Is the CCSD density matrix that of any state? The H₅⁻ bipyramid at 1 Å, (6e, 5o)

The 5 protons form a trigonal bipyramid (apexes last), whose edges all have the length 1 Å. H is the Coulomb Hamiltonian of 6 electrons in the 5 natural orbitals of a ¹A₁ CASSCF/cc-pVDZ solution. This finite model is defined by its integrals in double precision, and its lower bounds say nothing about the continuum.

Orbitals (C2v labels; main atomic weights):
1 (a₁): σ; H2/H3 1s 38%, H4/H5 1s 29%
2 (b₂): nonbonding; H4/H5 1s 96%
3 (b₁): σ*
4 (a₁): σ*; H1 1s 44%, H2/H3 1s 40%, non-valence 16%
5 (a₁): σ*; H4/H5 1s 68%, H1 1s 13%

The determinant Φ with occupations |22200⟩ lies at −2.2608 hartree. E is H's lowest singlet eigenvalue, in millihartree (mEh) from there, and −E will be called the correlation energy. Which positivity conditions do the CCSD moments break, and does that take the CCSD energy below E?

Energy bounds are rounded outwards (lower ones down, upper ones up), and the Hartree–Fock, MP2, CCSD and CCSD(T) energies towards E. The bounds' gaps, and the percentages that follow, come from the printed numbers, and are rounded up where marked ≤.

⟨H⟩ is linear in the one- and two-electron density matrices (the moments), so its minimum under conditions that every state obeys is a lower bound, here certified in interval arithmetic. The minimizing moments are called the optimum. With annihilators a, occupations n = a†a and their total N, ⟨B†B⟩ ≥ 0 for any linear combination B of monomials aa (D), a†a† (Q) or a†a (G). For aaa (T1) or a†aa (T2), the three-electron terms cancel in ⟨B†B + BB†⟩ ≥ 0. The moments are spin-invariant, and obey the sum rules ⟨X(N − 6)⟩ = ⟨XS_z⟩ = 0 for X = 1 or a†a.

Full CI (19 ¹A₁ functions) gives a state Ψ with the leading weights |22200⟩ 0.496, |22020⟩ 0.485, |20202⟩ 0.0095, |20022⟩ 0.0089, |02022⟩ 0.00026, |02202⟩ 0.00025. Ψ proves E ≤ −61.585 and is numerically exact, so a lower bound's gap to that is its own slack. MP2, CCSD (iterated from the CISD amplitudes) and CCSD(T) are floating-point values for the same H, on the restricted Hartree–Fock solution that Φ relaxes to. Its HOMO–LUMO gap is 0.27 hartree. In mEh from Φ, it lies at −3.532, MP2 at −22.210, CCSD at −61.685 and CCSD(T) at −61.821.

The CCSD moments are symmetrized matrix elements between its left (Λ) and right states. They obey the sum rules and give its energy, but since the two states differ, squares need not be positive. Like the optima, they are uncertified. In this selection, n with no arrow counts both spins.
rounded mean of | Ψ | CCSD | DQG+T1+T2 | DQG
n₁ | 1.999 | 1.999 | 1.999 | 1.995
n₂ | 1.963 | 1.962 | 1.963 | 1.954
n₃ | 1.011 | 1.002 | 1.011 | 1.038
n₄ | 0.989 | 0.998 | 0.989 | 0.969
n₅ | 0.038 | 0.039 | 0.038 | 0.046
a†₄↑a†₄↓a₃↓a₃↑ | −0.500 | −0.500 | −0.500 | −0.448
a†₅↑a†₅↓a₂↓a₂↑ | −0.134 | −0.135 | −0.134 | −0.144
a†₅↑a†₅↓a₁↓a₁↑ | −0.022 | −0.022 | −0.022 | −0.032

An eigenvalue is the least value of a condition's mean square over B with coefficients of norm 1. For the CCSD moments:
condition | eigenvalue | its operator B
D | −0.00053 | 0.51 a₅↓a₅↑ + 0.48 a₅↓a₄↑ − 0.48 a₅↑a₄↓ + 0.38 a₄↓a₄↑ + 0.37 a₃↓a₃↑ + …
Q | −0.00031 | 0.73 a†₂↑a†₂↓ + 0.47 a†₃↑a†₃↓ + 0.46 a†₄↑a†₄↓ + 0.10 a†₅↑a†₅↓ + …
G | −0.00030 | 0.69 a†₃↑a₅↑ + 0.43 a†₃↑a₄↑ + 0.43 a†₄↓a₃↓ − 0.28 a†₃↓a₅↓ − 0.18 a†₃↓a₄↓ + …
T1 | −0.00079 | 0.56 a₅↑a₄↓a₄↑ + 0.54 a₅↑a₃↓a₃↑ − 0.37 a₅↑a₄↓a₁↑ + 0.33 a₅↑a₄↑a₁↓ + 0.30 a₄↑a₃↓a₃↑ + …
T2 | −0.0077 | 0.62 a†₃↓a₄↓a₄↑ − 0.43 n₄↑a₃↑ − 0.43 n₄↓a₃↑ + 0.40 n₃↓a₃↑ − 0.17 n₅↑a₃↑ + …

CCSD violates D, for example on orbitals 3, 4, 5 [σ*]. Take B₁ = a₃↓a₃↑, B₂ = a₄↓a₄↑ and B₃ = a₅↓a₄↑.
rounded mean of | Ψ | CCSD
B₁†B₁ = n₃↑n₃↓ | 0.50544 | 0.50101
B₂†B₂ = n₄↑n₄↓ | 0.49452 | 0.49898
B₃†B₃ = n₄↑n₅↓ | 0.00919 | 0.00003
B₁†B₂ = a†₃↑a†₃↓a₄↓a₄↑ | −0.49987 | −0.49992
B₁†B₃ = a†₃↑a†₃↓a₅↓a₄↑ | −0.00102 | −0.00077
B₂†B₃ = n₄↑a†₄↓a₅↓ | 0.00050 | 0.00040
For B = B₁ + B₂ + B₃, the last column gives ⟨B†B⟩ = 0.50101 + 0.49898 + 0.00003 − 2×0.49992 − 2×0.00077 + 2×0.00040 = −0.00056, against 0.00837 in Ψ.

CCSD violates Q, for example on orbitals 1 [σ] and 3 [σ*]. For B = a†₁↑a†₃↓, B†B = (1−n₁↑)(1−n₃↓) = 1 − n₁↑ − n₃↓ + n₁↑n₃↓ has the mean 0.000284 in Ψ, but −0.000017 in CCSD.

CCSD violates G, for example on orbitals 3, 4, 5 [σ*]. Take B₁ = a†₄↓a₃↓, B₂ = a†₃↑a₄↑ and B₃ = a†₃↑a₅↑.
rounded mean of | Ψ | CCSD
B₁†B₁ = n₃↓(1−n₄↓) = n₃↓ − n₃↓n₄↓ | 0.50538 | 0.50094
B₂†B₂ = (1−n₃↑)n₄↑ = n₄↑ − n₃↑n₄↑ | 0.49452 | 0.49894
B₃†B₃ = (1−n₃↑)n₅↑ = n₅↑ − n₃↑n₅↑ | 0.00920 | 0.00003
B₁†B₂ = a†₃↓a₄↓a†₃↑a₄↑ = a†₃↑a†₃↓a₄↓a₄↑ | −0.49987 | −0.49992
B₁†B₃ = a†₃↓a₄↓a†₃↑a₅↑ = −a†₃↑a†₃↓a₅↑a₄↓ | −0.00102 | −0.00077
B₂†B₃ = (1 − n₃↑)a†₄↑a₅↑ | 0.00051 | 0.00038
For B = B₁ + B₂ + B₃, the last column gives ⟨B†B⟩ = 0.50094 + 0.49894 + 0.00003 − 2×0.49992 − 2×0.00077 + 2×0.00038 = −0.00071, against 0.00834 in Ψ.

CCSD violates T1, for example on orbitals 3, 4, 5 [σ*]. Take B₁ = a₅↑a₃↓a₃↑ and B₂ = a₅↑a₄↓a₄↑ (braces are anticommutators).
rounded mean of | Ψ | CCSD
{B₁†, B₁} = n₃↑n₃↓n₅↑ + (1−n₃↑)(1−n₃↓)(1−n₅↑) = 1 − n₃↑ − n₃↓ − n₅↑ + n₃↑n₃↓ + n₃↑n₅↑ + n₃↓n₅↑ | 0.49513 | 0.51819
{B₂†, B₂} = n₄↑n₄↓n₅↑ + (1−n₄↑)(1−n₄↓)(1−n₅↑) | 0.50476 | 0.48169
{B₁†, B₂} = [n₅↑ + (1−n₅↑)]a†₃↑a†₃↓a₄↓a₄↑ = a†₃↑a†₃↓a₄↓a₄↑ | −0.49987 | −0.49992
In the last column the cross term's size exceeds the Cauchy–Schwarz limit √(0.51819×0.48169) = 0.49961. For B = 17B₁ + 18B₂, ⟨B†B + BB†⟩ = 289×0.51819 + 324×0.48169 − 612×0.49992 = −0.12657, against 0.71437 in Ψ.

CCSD violates T2, for example on orbitals 2 [nonbonding] and 3, 4 [σ*]. Take B₁ = a†₃↓a₄↓a₄↑, B₂ = n₂↑a₃↑ and B₃ = n₄↑a₃↑, with {B₁†, B₂} = 0.
rounded mean of | Ψ | CCSD
{B₁†, B₁} = (1−n₃↓)n₄↑n₄↓ + n₃↓(1−n₄↑)(1−n₄↓) = n₃↓ − n₃↓n₄↑ − n₃↓n₄↓ + n₄↑n₄↓ | 0.9998 | 0.9998
{B₂†, B₂} = n₂↑n₃↑ + n₂↑(1−n₃↑) | 0.9816 | 0.9812
{B₃†, B₃} = n₃↑n₄↑ + (1−n₃↑)n₄↑ | 0.4946 | 0.4990
{B₁†, B₃} = a†₄↑a₄↑a₃↑a†₄↑a†₄↓a₃↓ = −a†₄↑a†₄↓a₃↓a₃↑ | 0.4999 | 0.4999
{B₂†, B₃} = n₂↑n₃↑n₄↑ + n₂↑(1−n₃↑)n₄↑ = n₂↑n₄↑ | 0.4857 | 0.4990
For B = B₁ + B₂ − 2B₃, the last column gives ⟨B†B + BB†⟩ = 0.9998 + 0.9812 + 4×0.4990 − 4×0.4999 − 4×0.4990 = −0.0186, against 0.0174 in Ψ.

The lower bounds L are:
conditions | L | gap over −E | seconds
DQ | −77.284 | 25% | 0.03
DQG | −63.965 | 3.9% | 0.06
DQG+T1 | −61.941 | 0.58% | 0.09
DQG+T1+T2 | −61.586 | ≤ 0.0017% | 0.3
Each comes with an identity ⟨H⟩ − L = a sum of squares, which holds for any moments that obey the sum rules. Split by condition, the certificates found give, in mEh:
certificate | moments | D | Q | G | T1 | T2 | rounding | ⟨H⟩ − L
DQ | Ψ | 10.020 | 5.677 | – | – | – | 0.002 | 15.699
DQ | CCSD | 9.810 | 5.788 | – | – | – | 0.001 | 15.599
DQG | Ψ | 0.520 | 0.283 | 1.575 | – | – | 0.002 | 2.380
DQG | CCSD | 0.849 | 0.271 | 1.160 | – | – | 0.000 | 2.280
DQG+T1 | Ψ | 0.000 | 0.159 | 0.062 | 0.133 | – | 0.002 | 0.356
DQG+T1 | CCSD | 0.000 | 0.141 | 0.021 | 0.093 | – | 0.001 | 0.256
DQG+T1+T2 | Ψ | 0.000 | 0.000 | 0.000 | 0.000 | 0.000 | 0.001 | 0.001
DQG+T1+T2 | CCSD | 0.000 | −0.038 | 0.000 | −0.003 | −0.058 | 0.000 | −0.099

Only DQG+T1+T2 shows that CCSD is below E, and puts it at least 0.099 mEh below (about 0.16% of −E). The most negative term of the DQG+T1+T2 certificate is from T2. Only DQG+T1+T2 shows that CCSD(T) is below E, and puts it at least 0.235 mEh below (about 0.38% of −E). MP2 is at least 39.375 mEh above E (about 64% of −E).